Weighted clusters for a compass-type model on a four-coordinated cubic net

Spins 1/2 with Pauli matrices σ = (X, Y, Z) sit on an infinite four-coordinated cubic net. Its 3D cell has twelve sites (A1 to A12), and A8(−1,0,−1) is A8 shifted by (−1,0,−1) cells. Each cell's 24 bonds are equivalent, with K = 1: x-bonds A1–A2, A1–A8(−1,0,−1), A2–A5, A3–A4, A3–A12(0,−1,−1), A4–A9, A5–A8, A6–A7, A6–A11(1,1,0), A7–A10, A9–A12, A10–A11; y-bonds A1–A3, A1–A9(0,0,−1), A2–A6, A2–A10(0,1,0), A3–A5(−1,−1,−1), A4–A7(−1,0,0), A4–A11, A5–A9, A6–A8(0,0,−1), A7–A12(0,−1,−1), A8–A10, A11–A12(0,−1,0).
H = Σ K σᵞᵢσᵞⱼ counts each bond once. Here γ is the bond's own axis. Bound the ground-state energy per site, e.

Bounds are rounded outwards (lower ones down, upper ones up). Gaps and percentages come from the printed numbers.

Let k be the mean of ⟨σᵞσᵞ⟩ over the bonds. Then e = 2k. A symmetry that permutes the bonds' axes permutes X, Y and Z with them, by a rotation that includes time reversal if the permutation is odd. A site's half of its bonds splits by axis into anticommuting sums, with norms (1, 1) at A1. Their squares add, so e ≥ −√(1² + 1²) ≥ −1.4143.

Any state bounds e from above. These repeat a unit along the given cell vectors, perhaps with commuting or disjoint gates on top, so that interval arithmetic can evaluate them on the infinite lattice.
optimized unit | repeated by | e ≤
twelve unentangled spins | (1,0,0) (0,1,0) (0,0,1) | −1 + 10⁻⁶
twelve spins with 24 commuting gates exp(−iθSᶻSᶻ), one a bond, in local axes | (1,0,0) (0,1,0) (0,0,1) | −1.1211
one 16-site and one 8-site cluster | (1,1,0) (1,0,1) (0,1,1) | −1.0971
one 12-site cluster joined by three 4-site gates | (1,0,0) (0,1,0) (0,0,1) | −1.1176

For Anderson's cluster bound, spread one cell's total coupling, 24 for k, over the matching terms in a cluster, to make an operator W. Averaged over its symmetry copies, ⟨W⟩ = 12e in the ground state, so e ≥ λ/12 for its lowest eigenvalue λ. The weights can be tuned, and other terms added with weights that cancel over equivalent places, since neither changes that average. These are six of 46 clusters tried with tuned weights, each the best trade-off of bound and simplicity in its size range, except IV, picked as a weaker contrast:
I, A1 with two of its four neighbours: A1, A9(0,0,−1), A8(−1,0,−1)
II, A1 with its four neighbours and two further sites: A1, A9(0,0,−1), A8(−1,0,−1), A3, A2, A10(−1,0,−1), A4(0,0,−1)
III, A1 with its four neighbours and four further sites: A1, A2, A3, A9(0,0,−1), A8(−1,0,−1), A4, A6, A12(0,0,−1), A10(−1,0,−1)
IV, a hexagon with four of its twelve neighbours: A1, A2, A5, A9, A4, A3, A8, A12, A8(−1,0,−1), A12(0,−1,−1)
V, A1 with its four neighbours and six further sites: A1, A2, A3, A9(0,0,−1), A8(−1,0,−1), A4(0,0,−1), A6(−1,0,0), A10(0,1,0), A12(0,−1,−1), A11(0,1,0), A11(0,0,−1)
VI, a hexagon with six of its twelve neighbours: A1, A2, A6, A7, A12(0,−1,−1), A3, A4, A5, A10, A8(0,0,−1), A9(0,0,−1), A11(0,0,−1)

The table has certified lower bounds on e, with the number of free weights in brackets. The gap is from a row's best bound to the best trial state's energy, relative to that energy's magnitude, 1.1211.
cluster | sites | bonds | equal weights | tuned weights | added pair terms | gap | seconds
I | 3 | 2 | −1.4143 | −1.4143 (1) | −1.4143 (3) | 26% | <0.1
II | 7 | 6 | −1.3322 | −1.2852 (5) | −1.2852 (40) | 15% | 0.1
III | 9 | 8 | −1.3382 | −1.2621 (1) | −1.2621 (7) | 13% | 0.2
IV | 10 | 10 | −1.6493 | −1.4143 (2) | −1.3066 (16) | 17% | 0.8
V | 11 | 12 | −1.3337 | −1.2547 (2) | −1.2547 (16) | 12% | 1
VI | 12 | 12 | −1.3374 | −1.2448 (1) | −1.2448 (9) | 11% | 4
On VI, tuned weights close 43% of the gap from −1.3374 and added pair terms none. The 9 sites of III beat the 10 of IV by 0.0445.

Number the sites of VI from 1 to 12. Each row's terms share its weight evenly.
for | terms | equal weight | mean in a ground state of that W | tuned weight
k | 1–2, 1–6, 2–3, 3–4, 4–5, 5–6 | 12 | −0.513 | 19.3
k | 1–11, 2–8, 3–10, 4–9, 5–12, 6–7 | 12 | −0.824 | 4.7
Equal weights let k be −0.824 on 1–11 but −0.513 on the equivalent 1–2. Tuning gives these two terms the weights 0.78 and 3.2, and both means become −0.622 in a mixture of the tuned W's lowest states. With these rounded weights, interval Cholesky factorization proves W ≥ −14.9370, so e ≥ −1.2448.

So −1.2448 ≤ e ≤ −1.1211, which is 0.1211 to 0.2448 below the unentangled state's −1. Diagonalizing 12 sites with periods (1,0,0) (0,1,0) (0,0,1) gives an uncertified −1.2101.